Periodic minorants for the fluxonium potential φ² − 10 cos φ − cos 2φ

A Josephson junction shunted by an inductor, at zero flux, has H = 4n² + V in units of its charging energy, with V = φ² − 10 cos φ − cos 2φ. Here n = −i d/dφ, and φ runs over the whole line. Bound the two lowest levels, E₀ and E₁.

Bounds, including those on π² and E₁ − E₀, are rounded outwards (lower ones down, upper ones up). Gaps come from the printed numbers.

Replacing the cosines by −11 leaves an oscillator of frequency 4, so E₀ ≥ −9.00 and E₁ ≥ −5.00. To do better, take a whole number M, put z = cos(φ/M), and keep the first J of the positive terms in φ² = M²[2(1 − z) + (1/3)(1 − z)² + (4/45)(1 − z)³ + …], for |φ| ≤ πM. Neumann cuts at ±πM only lower the levels, so in each parity the lesser of the inner level and the least V outside is a lower bound. With M = 2, V > 28.2 outside, as π² > 9.8, and J = 1 gives V ≥ −8z⁴ − 12z² − 8z + 17 inside. The inner problem's lowest even and odd states ψ have the sign of a factor G, so μₜ = ∫zᵗGψ dφ are moments of a positive measure (Handy and Bessis). Write (H − E)Gh(z) = GR, with primes for d/dz. Then ∫GRψ dφ = 0 is their recursion.
For E₀, with G = 1 and μ₀ = 1:
  R = (z² − 1)h″ + zh′ + (−8z⁴ − 12z² − 8z + 17 − E)h
  −8μₜ₊₄ − 12μₜ₊₂ − 8μₜ₊₁ + [(t² + 17) − E]μₜ − t(t − 1)μₜ₋₂ = 0
  μ₄ = 2.125 − 0.125E − μ₁ − 1.5μ₂
  μ₅ = 2.25μ₁ − 0.125Eμ₁ − μ₂ − 1.5μ₃
  μ₆ = (−55 + 3E + 24μ₁ + 78μ₂ − 2Eμ₂ − 16μ₃)/16
At E = −5.9,
  h = z⁶ − z⁵ + 0.5z³ + 0.1z² − 0.19z + 0.081
  h′ = 6z⁵ − 5z⁴ + 1.5z² + 0.2z − 0.19
  h″ = 30z⁴ − 20z³ + 3z + 0.2
  R = −8z¹⁰ + 8z⁹ − 12z⁸ + 66.1z⁶ − 52.38z⁵ − 35.848z⁴ + 37.43z³ + 3.238z² − 8.189z + 1.6549
R is positive for −1 < z < 1, with minimum 0.0038 at z ≈ 0.853. As h > 0 too, the local energy E + R/h exceeds E, and E₀ > −5.9 (Barta).
For E₁, with G = sin(φ/4) and μ₀ = 1:
  R = (z² − 1)h″ + (2z + 1)h′ + (−8z⁴ − 12z² − 8z + 17.25 − E)h
  −8μₜ₊₄ − 12μₜ₊₂ − 8μₜ₊₁ + [0.25(4t² + 4t + 69) − E]μₜ + tμₜ₋₁ − t(t − 1)μₜ₋₂ = 0
  μ₄ = (69 − 4E − 32μ₁ − 48μ₂)/32
  μ₅ = (4 + 77μ₁ − 4Eμ₁ − 32μ₂ − 48μ₃)/32
  μ₆ = (−223 + 12E + 112μ₁ + 330μ₂ − 8Eμ₂ − 64μ₃)/64
At E = 3.7,
  h = z⁸ + 0.4z⁵ + 0.9z⁴ + 0.3z³ + 0.46z² + 0.08z + 0.076
  h′ = 8z⁷ + 2z⁴ + 3.6z³ + 0.9z² + 0.92z + 0.08
  h″ = 56z⁶ + 8z³ + 10.8z² + 1.8z + 0.92
  R = −8z¹² − 12z¹⁰ − 11.2z⁹ + 78.35z⁸ + 0.8z⁷ − 73.68z⁶ + 5.98z⁵ + 23.667z⁴ − 1.375z³ − 2.459z² − 0.244z + 0.1898
R is positive for −1 < z < 1, with minimum 0.012 at z ≈ 0.335. Also h > 0, so E₁ > 3.7.

The table has the best bounds found for other M and J too, each with an exactly checked h. Diagonalization guides the choice of M, E and the highest moment, and the times leave out the lower orders run first. The gap is from E₀'s lower bound to its best upper bound, which is given below, relative to E₁ − E₀ ≈ 9.65.

M | J | highest moment in either parity | E₀ ≥ | E₁ ≥ | gap | seconds
2 | 1 | 16 | −5.758 | 3.826 | 0.0012 | 0.3
2 | 2 | 20 | −5.74709 | 3.8926 | 8.5×10⁻⁵ | 0.4
3 | 1 | 24 | −5.7514 | 3.867 | 5.3×10⁻⁴ | 0.6
3 | 3 | 32 | −5.7462784 | 3.90099 | 1.0×10⁻⁶ | 1
4 | 4 | 40 | −5.7462720 | 3.9011512 | 3.7×10⁻⁷ | 2
5 | 8 | 48 | −5.74626902 | 3.901153449 | 6.4×10⁻⁸ | 5

For M = 3 and J = 3 the potential is −32z⁶ + 48z⁴ − 40.8z³ − 12.6z² + 3.6z + 22.8. Moments up to z⁸, z¹², z¹⁶, z²⁰, z²⁴ and z³² give E₀ ≥ −7.9, −5.98, −5.762, −5.74691, −5.746297 and −5.7462784.

From above, a Gaussian of variance v, and φ times it, have the energies
  1/v + v − 10 exp(−0.5v) − exp(−2v)
  3/v + 3v − 10(1 − v) exp(−0.5v) − (1 − 4v) exp(−2v)

oscillator states of each parity | v | E₀ ≤ | E₁ ≤
1 | 0.5 | −5.655 | 3.974
4 | 0.5 | −5.74613 | 3.90182
12 | 0.5 | −5.74626840 | 3.901153530
45 | 0.4 | −5.74626840 | 3.901153530

So the best bounds put the transition energy E₁ − E₀ in [9.647421849, 9.647422550].